A particle in a polyiamond of 40 triangles

·· ·· ·· ·· ▲A ·· ▲B ▼C ▲D ·· ·· ··
▼E ▲F ▼G ▲H ▼I ▲J ▼K ▲L ▼M ▲N ▼O ▲P
·· ·· ▲Q ▼R ▲S ▼T ▲U ▼V ▲W ▼X ▲Y ▼Z
·· ▲a ▼b ▲c ▼d ▲e ▼f ▲g ▼h ▲i ·· ··
▲j ▼k ▲l ▼m ·· ▼n ·· ·· ·· ·· ·· ··

These equilateral triangles of side 1 are joined along their common edges. Bound the lowest eigenvalue λ₁ of the continuum −∇² with hard walls. How fast do the bounds converge?

Bounds are rounded outwards (lower ones down, upper ones up), and the tabulated levels μ are rounded down. Gaps and errors come from the printed numbers.

The area is 10√3, so Faber–Krahn gives λ₁ ≥ 1.048. Along the three lattice directions, chord lengths ℓ are at most (6, 5, 4) in H, I, J and K; (5, 5, 4) in R, S, T and d; (6, 4, 4) in L. Each chord costs at least π²/ℓ², |∇ψ|² is 2/3 of the three squared derivatives' sum, and no triangle, listed or not, has a smaller Σ1/ℓ² than the first, so λ₁ ≥ (2π²/3)(1/36 + 1/25 + 1/16) ≥ 0.8571.

Crouzeix–Raviart functions are linear on each triangle and match only at edge midpoints. Their lowest level μ obeys μu = 16u − 4s, where s sums u over the other edges of an edge's two triangles. By Collatz–Wielandt, the largest s/u for any positive u on the 48 inner edges bounds μ from below:

edge | u | s | s/u ≤
AI | 32 | 50 + 67 = 117 | 3.657
BC | 16 | 44 + 14 = 58 | 3.625
BK | 44 | 16 + 74 + 72 = 162 | 3.682
CD | 14 | 16 + 34 = 50 | 3.572
DM | 34 | 14 + 64 + 46 = 124 | 3.648
EF | 3 | 10 | 3.334
FG | 10 | 3 + 31 = 34 | 3.400
GH | 31 | 10 + 50 + 53 = 113 | 3.646
HI | 50 | 32 + 31 + 53 + 67 = 183 | 3.660
HR | 53 | 31 + 50 + 41 + 71 = 193 | 3.642
IJ | 67 | 32 + 50 + 74 + 89 = 245 | 3.657
JK | 74 | 44 + 67 + 89 + 72 = 272 | 3.676
JT | 89 | 67 + 74 + 90 + 96 = 327 | 3.675
KL | 72 | 44 + 74 + 64 + 83 = 265 | 3.681
LM | 64 | 34 + 72 + 83 + 46 = 235 | 3.672
LV | 83 | 72 + 64 + 92 + 77 = 305 | 3.675
MN | 46 | 34 + 64 + 27 + 43 = 168 | 3.653
NO | 27 | 46 + 43 + 9 = 98 | 3.630
NX | 43 | 46 + 27 + 55 + 30 = 158 | 3.675
OP | 9 | 27 + 6 = 33 | 3.667
PZ | 6 | 9 + 10 = 19 | 3.167
QR | 41 | 53 + 26 + 71 = 150 | 3.659
Qb | 26 | 41 + 19 + 35 = 95 | 3.654
RS | 71 | 53 + 41 + 90 + 75 = 259 | 3.648
ST | 90 | 89 + 71 + 75 + 96 = 331 | 3.678
Sd | 75 | 71 + 90 + 54 + 61 = 276 | 3.680
TU | 96 | 89 + 90 + 92 + 81 = 352 | 3.667
UV | 92 | 83 + 96 + 81 + 77 = 337 | 3.664
Uf | 81 | 96 + 92 + 61 + 48 = 297 | 3.667
VW | 77 | 83 + 92 + 55 + 52 = 282 | 3.663
WX | 55 | 43 + 77 + 52 + 30 = 202 | 3.673
Wh | 52 | 77 + 55 + 34 + 24 = 190 | 3.654
XY | 30 | 43 + 55 + 10 = 108 | 3.600
YZ | 10 | 6 + 30 = 36 | 3.600
ab | 19 | 26 + 8 + 35 = 69 | 3.632
ak | 8 | 19 + 4 + 6 = 29 | 3.625
bc | 35 | 26 + 19 + 54 + 27 = 126 | 3.600
cd | 54 | 75 + 35 + 27 + 61 = 198 | 3.667
cm | 27 | 35 + 54 + 9 = 98 | 3.630
de | 61 | 75 + 54 + 61 + 34 = 224 | 3.673
ef | 61 | 81 + 61 + 34 + 48 = 224 | 3.673
en | 34 | 61 + 61 = 122 | 3.589
fg | 48 | 81 + 61 + 34 = 176 | 3.667
gh | 34 | 52 + 48 + 24 = 124 | 3.648
hi | 24 | 52 + 34 = 86 | 3.584
jk | 4 | 8 + 6 = 14 | 3.500
kl | 6 | 8 + 4 + 9 = 21 | 3.500
lm | 9 | 27 + 6 = 33 | 3.667

So μ ≥ 16 − 4×81/22 = 14/11, from BK. Liu's bound 1/λ₁ ≤ 1/μ + (0.1893h)² allows for what such functions miss on triangles of side h. With h = 1 it gives λ₁ ≥ 1.217. From above, take a continuous piecewise linear ψ with these values on the lattice with h = 1/2, where dots lie on the wall:

                     ·       ·   ·   ·
                   ·   ·   ·   4   4   ·
 ·   ·   ·   ·   ·   3   ·   8   9   7   ·   ·   ·
   ·   0   1   3   7  10  13  15  13   9   4   2   ·
     ·   ·   ·   8  14  18  19  18  14   8   4   1   ·
           ·   7  13  18  20  19  16  10   5   2   ·
         ·   5  10  14  17  17  14   9   ·   ·   ·
       ·   3   6   8  10  10   9   7   3   ·
     ·   1   3   3   ·   4   ·   ·   ·   ·   ·
   ·   0   1   1   ·   ·   ·
 ·   ·   ·   ·   ·       ·

With Σψ² = 5953 and Σψψ′ = 15937 over neighbouring pairs, λ₁ ≤ 32(17859 − 15937)/(17859 + 15937) ≤ 1.820. On finer meshes, the same two methods give:

h | edges | μ | lower | upper | gap/upper | time
1/2 | 216 | 1.5215 | 1.5010 | 1.8074 | 17% | 10 ms
1/4 | 912 | 1.5941 | 1.5884 | 1.7034 | 6.8% | 20 ms
1/8 | 3744 | 1.623626 | 1.62215 | 1.66719 | 2.7% | 50 ms
1/16 | 15168 | 1.63572 | 1.63534 | 1.65357 | 1.1% | 0.8 s (also bounding λ₂ to λ₅)

Given λ₂ ≥ 3.07 from the last mesh, Lehmann–Goerisch with 3513 quartic functions narrows this to 1.644349 ≤ λ₁ ≤ 1.644440.

Against λ₁ ≈ 1.64439, halving h divides the lower bound's error by 2.56, 2.52 and 2.46 in turn, and the upper bound's by 2.76, 2.59 and 2.48. The widest corners are 300°, where ψ grows as r^(3/5), so the factor should tend to 2^(6/5) = 2.30 rather than 4.